Temple's inequality by Wick ordering in two dimensions

(a) A particle in two dimensions has H = −∇² + V with V = x⁴/5 + 4x²y² + y⁴ + x² (ħ²/2m = 1). E₀ is its lowest energy. Enclose E₀ from the mean and variance of H in a Gaussian.
(b) As in (a), with V = x⁴/2 + 4x²y² + y⁴ + x².
(c) As in (a), with V = x⁴ + 4x²y² + y⁴ + x².

Bounds are rounded outwards (lower ones down, upper ones up), and energy variances are rounded up. Gaps and percentages come from the rounded numbers as printed.

(a) The ground state is unchanged by every reversal of coordinates that keeps V; let E₁ be the next such level. With V₀ = 9x²/4 + 9y²/4,
  V − V₀ = (1/5)(x² + 5y²/4 − 25/8)² + (11/16)(y² − 1/2)² + 7x²y²/2 − 17/8
V₀'s first such excited state is the one that grows as x² times its Gaussian, at 3/2 + 3/2 + 3 + 3 = 9, so E₁ ≥ 9 − 17/8 = 55/8 = ρ. If E₁ ≥ ρ, then (H − E₀)(H − ρ) ≥ 0, so a state of mean energy η < ρ and variance σ² gives Temple's bounds η − σ²/(ρ − η) ≤ E₀ ≤ η.

If a Gaussian φ² gives x the variance α, the Wick powers :x²: = x² − α, :x³: = x³ − 3αx and :x⁴: = x⁴ − 6αx² + 3α² are orthogonal, with ⟨(:xⁿ:)²⟩ = n!αⁿ. Mixed powers are their products. In them, the constant term of Hφ/φ is η and the rest gives σ².

Take φ = e^(−x² − y²), with variances (1/4, 1/4). Then
  Hφ/φ = x⁴/5 + 4x²y² + y⁴ − 3x² − 4y² + 4
    = (1/5):x⁴: + 4:x²y²: + :y⁴: − (17/10):x²: − (3/2):y²: + 109/40
  σ² = (1/5)²(3/32) + 4²(1/64) + (3/32) + (17/10)²(1/8) + (3/2)²(1/8) ≤ 0.99
with 36% of that from :x²:. So η = 109/40 and E₀ ≥ 109/40 − 0.99/(55/8 − 109/40) = 1651/664 > 2.486.

Take φ = e^(−3x²/4 − y²), with variances (1/3, 1/4). Then
  Hφ/φ = x⁴/5 + 4x²y² + y⁴ − 5x²/4 − 4y² + 7/2
    = (1/5):x⁴: + 4:x²y²: + :y⁴: + (3/20):x²: − (7/6):y²: + 641/240
  σ² = (1/5)²(8/27) + 4²(1/36) + (3/32) + (3/20)²(2/9) + (7/6)²(1/8) ≤ 0.726
with 61% of that from :x²y²:. So η = 641/240 and E₀ ≥ 641/240 − 0.726/(55/8 − 641/240) > 2.498.

So 2.498 ≤ E₀ ≤ 2.671, a gap of 6.6% of the zero-point energy. Numerically (uncertified) E₀ ≈ 2.6093. On the same scale the lower bounds 2.486 and 2.498 miss it by 4.7% and 4.3%, and the upper bounds 2.725 and 2.671 by 4.4% and 2.4%.

(b) With V₀ = 9x²/4 + 9y²/4,
  V − V₀ = (1/2)(x² + y² − 5/4)² + (1/2)(y² − 1)² + 3x²y² − 41/32
V₀'s first such excited state is the one that grows as x² times its Gaussian, at 3/2 + 3/2 + 3 + 3 = 9, so E₁ ≥ 9 − 41/32 > 77/10 = ρ.

Take φ = e^(−x² − y²), with variances (1/4, 1/4). Then
  Hφ/φ = x⁴/2 + 4x²y² + y⁴ − 3x² − 4y² + 4
    = (1/2):x⁴: + 4:x²y²: + :y⁴: − (5/4):x²: − (3/2):y²: + 89/32
  σ² = (1/2)²(3/32) + 4²(1/64) + (3/32) + (5/4)²(1/8) + (3/2)²(1/8) ≤ 0.844
with 33% of that from :y²:. So η = 89/32 and E₀ ≥ 89/32 − 0.844/(77/10 − 89/32) > 2.609.

Take φ = e^(−7x²/8 − 7y²/8), with variances (2/7, 2/7). Then
  Hφ/φ = x⁴/2 + 4x²y² + y⁴ − 33x²/16 − 49y²/16 + 7/2
    = (1/2):x⁴: + 4:x²y²: + :y⁴: − (1/16):x²: − (23/112):y²: + 535/196
  σ² = (1/2)²(384/2401) + 4²(64/2401) + (384/2401) + (1/16)²(8/49) + (23/112)²(8/49) ≤ 0.634
with 67% of that from :x²y²:. So η = 535/196 and E₀ ≥ 535/196 − 0.634/(77/10 − 535/196) > 2.602.

So 2.609 ≤ E₀ ≤ 2.730, a gap of 4.5% of the zero-point energy. Numerically (uncertified) E₀ ≈ 2.6930. On the same scale the lower bounds 2.609 and 2.602 miss it by 3.1% and 3.4%, and the upper bounds 2.782 and 2.730 by 3.3% and 1.4%.

(c) With V₀ = 4x² + 4y²,
  V − V₀ = (x² + y² − 2)² + 2x²y² + x² − 4
V₀'s first such excited state is the one that grows as x² times its Gaussian, at 2 + 2 + 4 + 4 = 12, so E₁ ≥ 12 − 4 = 8 = ρ.

Take φ = e^(−x² − y²), with variances (1/4, 1/4). Then
  Hφ/φ = x⁴ + 4x²y² + y⁴ − 3x² − 4y² + 4
    = :x⁴: + 4:x²y²: + :y⁴: − (1/2):x²: − (3/2):y²: + 23/8
  σ² = (3/32) + 4²(1/64) + (3/32) + (1/2)²(1/8) + (3/2)²(1/8) ≤ 0.75
with 38% of that from :y²:. So η = 23/8 and E₀ ≥ 23/8 − 0.75/(8 − 23/8) = 895/328 > 2.728.

So 2.728 ≤ E₀ ≤ 2.875, a gap of 5.2% of the zero-point energy. Numerically (uncertified) E₀ ≈ 2.8047. On the same scale the lower bound misses it by 2.7%, and the upper by 2.5%.